Six quantum particles joined as a network of 7 bonds: bounds from springs

Six distinguishable particles of mass 1 move in the three-dimensional continuum at zero total momentum. They are bonded along 12, 15, 16, 23, 34, 45, 46, and H = Σpᵢ²/2mᵢ + Σ_bonds v(r), with ħ = 1. Bound the ground-state energy E for v = ln r and v = r⁶.

Bounds are rounded outwards (lower ones down, upper ones up), and the constants in their formulas in the safe direction. Percentages come from the printed numbers.

If the kinetic energy is at least Σap², with each p conjugate to its bond, then E is at least the sum of the lowest levels e(a) of ap² + v. The naive split divides each particle's 1/2m equally among its bonds. Any springs kr²/2 on the bonds give a split that wastes nothing: if their ground state has ⟨r²⟩ = (3/2)D on a bond, then a = kD²/2 and p = Σₗ⟨rₗ·r⟩pₗ/⟨r²⟩ (optimized Hall–Post). In the tables D, a and e are rounded down in turn, and sums count each bond of a row. For k = 1 the normal modes' z = ω² solve (z − 2)²(z − 4)(z² − 6z + 6) = 0, and are 1.27, 2, 2, 4, 4.73, so Σω = ΣD ≈ 8.130.
bonds | naive a | D | a
12, 34 | 1/6 + 1/4 = 5/12 | 1.17388 | 0.68899
15, 16, 45, 46 | 1/6 + 1/4 = 5/12 | 1.14372 | 0.65404
23 | 1/4 + 1/4 = 1/2 | 1.20710 | 0.72854

For v = ln r, scaling gives e(a) ≥ 1.04433 + (ln a)/2. The best springs obey k ∝ 1/D, solved by iteration (0.05 s) and rounded.
bond | naive e | e at k = 1 | tuned k | D | a | e
12 (×2) | 0.6065 | 0.85806 | 0.95 | 1.20316 | 0.68760 | 0.85705
15 (×4) | 0.6065 | 0.83203 | 1 | 1.14639 | 0.65710 | 0.83437
23 | 0.6977 | 0.88597 | 0.91 | 1.25643 | 0.71827 | 0.87887
Summing over bonds gives E ≥ 4.3367 (naive), 5.93021 (k = 1) and 5.93045 (tuned k). Parabolas α + 0.339 kr²/2 that touch v lie above it, so envelope theory gives Σα + (3/2)Σω ≤ 0.3846 + 12.0225 × √0.339, and E ≤ 7.3846. A Gaussian with variances sD has ⟨H⟩ ≤ 3.0057/s + 3.5 ln s + 3.1261, so E ≤ 6.0933 at s = 0.859. Write it as exp(−ρ²/4s). Any function of this hyperradius ρ sees at most −0.80152∇² + 7 ln ρ − 6.1135 in 15 dimensions, the operator that reproduces those terms, so E ≤ 6.0549. A sum of 50 Gaussians reaches 5.9836 (13 s).
Thus 5.93045 ≤ E ≤ 5.9836. Relative to ⟨T⟩ = 3.5, the three splits fall short by 47%, 1.5% and 1.5%, and the envelope misses by 40%. Tuning the springs closes under 1% of the gap left at k = 1.

For v = r⁶, scaling gives e(a) ≥ 4.33859 a^(3/4). The best springs obey k ∝ D², solved by iteration (0.04 s) and rounded.
bond | naive e | e at k = 1 | tuned k | D | a | e
12 (×2) | 2.250 | 3.28101 | 0.97 | 1.19242 | 0.68960 | 3.28319
15 (×4) | 2.250 | 3.15538 | 0.94 | 1.17789 | 0.65208 | 3.14828
23 | 2.579 | 3.42128 | 1 | 1.21284 | 0.73549 | 3.44572
Summing over bonds gives E ≥ 16.079 (naive), 22.60482 (k = 1) and 22.60522 (tuned k). Parabolas α + 4.46 kr²/2 that touch v lie below it, so envelope theory gives Σα + (3/2)Σω ≥ −8.404 + 11.932 × √4.46, and E ≥ 16.794. A Gaussian with variances sD has ⟨H⟩ ≤ 2.9832/s + 1229.8 s³, so E ≤ 23.589 at s = 0.169. Functions of its hyperradius see at most −0.79552∇² + 0.25383 ρ⁶ in 15 dimensions, so E ≤ 23.256. A sum of 50 Gaussians reaches 22.839 (2.1 s).
Thus 22.60522 ≤ E ≤ 22.839. Relative to the best upper bound, the three splits fall short by 30%, 1.0% and 1.0%, and the envelope misses by 26%. Tuning the springs closes under 1% of the gap left at k = 1.